Casimir inequalities for the spin-(1, ½) Heisenberg dimerized J₁–J₂ chain

Each cell n ∈ ℤ has spins aₙ and bₙ of lengths 1 and ½ (ħ = 1), and

H = Σₙ [−4 aₙ·bₙ + 4 bₙ·aₙ₊₁ + 3 (aₙ·aₙ₊₁ + bₙ·bₙ₊₁)].

Bound the ground-state energy per cell, e, in exact rationals by adding angular momenta.

Bounds and percentage ranges are rounded outwards (lower ends down, upper ends up). The gap and percentages come from the printed bounds.

Averaged over n, let x = ⟨aₙ·bₙ⟩, y = ⟨bₙ·aₙ₊₁⟩, z = ⟨aₙ·aₙ₊₁⟩ and u = ⟨bₙ·bₙ₊₁⟩, so that e = −4x + 4y + 3z + 3u. A block here is two groups of spins, with one coupling inside each and one between them. The pairs in a group of total length A add up to [A(A + 1) − Σs(s + 1)]/2, and groups of lengths A ≥ B have a scalar product in [−B(A + 1), AB]. A block's lowest level is a linear inequality on the means, and a linear program combines these.

Single bonds give x ≤ 1/2, y ≥ −1, z ≥ −2 and u ≥ −3/4, so e ≥ −2 − 4 − 6 − 9/4 = −57/4 = −14.25.

Blocks of three spins:
- b₁·(a₂ + b₂) ≥ −½×(3/2 + 1), so y + u ≥ −5/4 (the last optimum had −7/4).
- a₂·(a₁ + a₃) ≥ −1×(2 + 1), so z ≥ −3/2 (was −2).
Then e = −4x + y + 3(y + u) + 3z ≥ −2 − 1 − 15/4 − 9/2 = −45/4 = −11.25. An optimal point is x = 1/2, y = −1, z = −3/2, u = −1/4.

Blocks of four spins:
- a₂·(a₁ + b₁ + a₃) ≥ −1×(5/2 + 1), so y + 2z ≥ −7/2 (was −4).
- b₂·(b₁ + a₃ + b₃) ≥ −½×(2 + 1), so y + 2u ≥ −3/2.
Then e = −4x + (3/2)(y + 2z) + 2(y + u) + (1/2)(y + 2u) ≥ −2 − 21/4 − 5/2 − 3/4 = −21/2 = −10.5. An optimal point is x = 1/2, y = −1, z = −5/4, u = −1/4. Such blocks of five or six gain nothing in x, y, z and u alone.

All two-group blocks of up to six among seven consecutive spins (ordered a₁, b₁, a₂, …), with 12 unknowns, stay at −21/2.

From above, take products of blocks in which two groups at full length are coupled to their least total spin. The projection theorem gives the moments, and a bond between blocks has their product. Periods of 1, 2, 3 and 4 cells were searched.
- Single spins, repeated every two cells: point a₁, b₁ up and a₂, b₂ down. Then x = 1/2, y = −1/2, z = −1 and u = −1/4, so e ≤ −31/4 = −7.75.
- Pairs: nothing lower was found.
- Up to four spins, repeated every four cells: couple a₂ + b₂ + a₄ (spin 5/2) with a₃ to total spin 3/2, pointing down, so that, for example, ⟨b₂·a₃⟩ = −7/10, ⟨a₂·a₃⟩ = −7/5, ⟨bᶻ₂⟩ = −21/50, ⟨aᶻ₂⟩ = −21/25 and ⟨aᶻ₃⟩ = 3/5; point a₁, b₁, b₃ up and b₄ down. Then x = (2×1/2 + 3/10 + 21/50)/4 = 43/100, y = (−2×21/50 − 7/10 − 1/2)/4 = −51/100, z = (−2×21/25 − 2×7/5)/4 = −28/25 and u = (−2×21/100 − 2×1/4)/4 = −23/100, so e ≤ −781/100 = −7.81.

Numerically, weighted clusters of 10 spins certify e ≥ −9.728 (2 s for the best cluster tried), and a matrix-product state of bond dimension 32 certifies e ≤ −9.562 (0.8 s). The gap between the rational bounds −21/2 and −781/100 is 2.69, about 28% of |e| ≈ 9.562. By the numerical bounds, the rational lower bound's own error is 28 to 35% of that gap.

The matrix-product state has x = 0.473, y = −0.752, z = −1.242 and u = −0.312 (uncertified). Its excess over −21/2 is the sum of each inequality's slack times its multiplier:

inequality | slack | multiplier | product
x ≤ 1/2 | 0.027 | 4 | 0.108
y + 2z ≥ −7/2 | 0.264 | 3/2 | 0.396
y + u ≥ −5/4 | 0.186 | 2 | 0.372
y + 2u ≥ −3/2 | 0.124 | 1/2 | 0.062

These products, from the rounded means, add up to 0.938.

With coupling J on the z and u bonds, e = −4x + 4y + Jz + Ju. Other blocks then matter too:
- b₂·(b₁ + b₃) ≥ −½×(1 + 1), so u ≥ −1/2.

J | optimal x, y, z, u | e ≥
0 to 4 | 1/2, −1, −5/4, −1/4 | −6 − (3/2)J
4 to 16 | 1/2, −1/2, −3/2, −1/2 | −4 − 2J